Two electrons and a repulsive charge in a hard sphere of radius 1

In atomic units two electrons have H = −½∇₁² − ½∇₂² + 2/r₁ + 2/r₂ + 1/r₁₂, in the continuum ball r < 1, with ψ = 0 at its wall. Enclose E, the lowest ¹S level.

Bounds are rounded outwards (lower ones, floors and orbital energies down, and upper ones and Ritz values up). Gaps and differences come from the printed numbers.

Inside the ball 1/r₁₂ ≥ 0.5, which leaves independent electrons. Their orbitals, bounded by local energies and named as in hydrogen, put floors under the first levels. The last column is an estimate from above, from the largest basis below.
level | orbitals | their energies | floor | Ritz value
1 | 1s 1s | 9.45, 9.45 | 19.40 | 20.49
2 | 2p 2p | 13.72, 13.72 | 27.94 | 29.26
3 | 1s 2s | 9.45, 25.73 | 35.68 | 37.03
4 | 3d 3d | 19.84, 19.84 | 40.18 | 41.53
5 | 2p 3p | 13.72, 34.47 | 48.69 | 50.23
Given a floor ρ under level 2, Temple's inequality is E ≥ ⟨H⟩ − variance/(ρ − ⟨H⟩) for ⟨H⟩ < ρ. Lehmann's method optimizes it, and can use any later floor that exceeds the previous level's Ritz value, as at levels 2, 3, 4 and 5.

Let x₁, x₂ and x₁₂ be the distances in units of the radius. Trial functions are (1 − x₁)(1 − x₂) times a polynomial Q in them.
Q = 1 has, in the unit ball, ⟨−½∇₁²⟩ = 5, ⟨1/x₁⟩ = 5/2 and ⟨1/x₁₂⟩ = 25/14. In H these count 2, 4 and 1 times, for both electrons. So ⟨H⟩ ≈ 10.000 + 10.000 + 1.786, and E ≤ 21.79. With variance 65.32, Temple subtracts 65.32/6.154: E ≥ 11.1, which is weaker than level 1's floor.
Q = (x₁ + x₂) has ⟨−½∇₁²⟩ = 83/15, ⟨1/x₁⟩ = 31/15 and ⟨1/x₁₂⟩ = 773/495. So ⟨H⟩ ≈ 11.067 + 8.267 + 1.562, and E ≤ 20.90. With variance 30.02, Temple subtracts 30.02/7.044: E ≥ 16.63, which is weaker than level 1's floor.
Q = −1 + 7(x₁ + x₂) + x₁₂ − 6(x₁² + x₂²) + 3x₁x₂ has ⟨−½∇₁²⟩ ≈ 5.30579, ⟨1/x₁⟩ ≈ 2.09077 and ⟨1/x₁₂⟩ = 831229/537725. So ⟨H⟩ ≈ 10.612 + 8.363 + 1.546, and E ≤ 20.53. With variance 5.802, Temple subtracts 5.802/7.419: E ≥ 19.73.

All Q up to a given degree, with gaps relative to ⟨1/r₁₂⟩ ≈ 1.51:
degree | functions | level whose floor is used | Lehmann lower | Ritz upper | relative gap | seconds, given the integrals
0 | 1 | 2 | 11 | 21.8 | 7.2 | 0.006
1 | 3 | 2 | 17.1 | 20.86 | 2.5 | 0.009
2 | 7 | 3 | 20.32 | 20.515 | 0.13 | 0.01
3 | 13 | 5 | 20.4751 | 20.4842 | 0.0060 | 0.02
4 | 22 | 5 | 20.4806 | 20.48177 | 7.7e-4 | 0.02
5 | 34 | 5 | 20.481518 | 20.4815733 | 3.7e-5 | 0.02
7 | 70 | 5 | 20.48156489 | 20.481565413 | 3.5e-7 | 0.03
9 | 125 | 5 | 20.481565313 | 20.481565383 | 4.6e-8 | 0.04
11 | 203 | 5 | 20.481565365 | 20.481565382 | 1.1e-8 | 0.08
The first of these printed bounds to beat the floor 19.40 is at degree 2.

At degree 5, keeping only some powers of x₁₂, with the best Ritz value standing for E:
powers | functions | Lehmann | Ritz | E − Lehmann | Ritz − E
0 only | 12 | 20.37 | 20.538 | 0.11 | 0.056
0, 2, 4 | 20 | 20.469 | 20.4849 | 0.013 | 0.0033
0, 1 | 21 | 20.48089 | 20.48184 | 6.8e-4 | 2.7e-4

The best function's kinetic energy is 10.61, and the central charge contributes 8.354 (uncertified). As the radius varies:
radius | lower | upper
0.6 | 45.6404 | 45.6405
0.8 | 28.8799 | 28.8800
1 | 20.4815 | 20.4816
1.2 | 15.5776 | 15.5777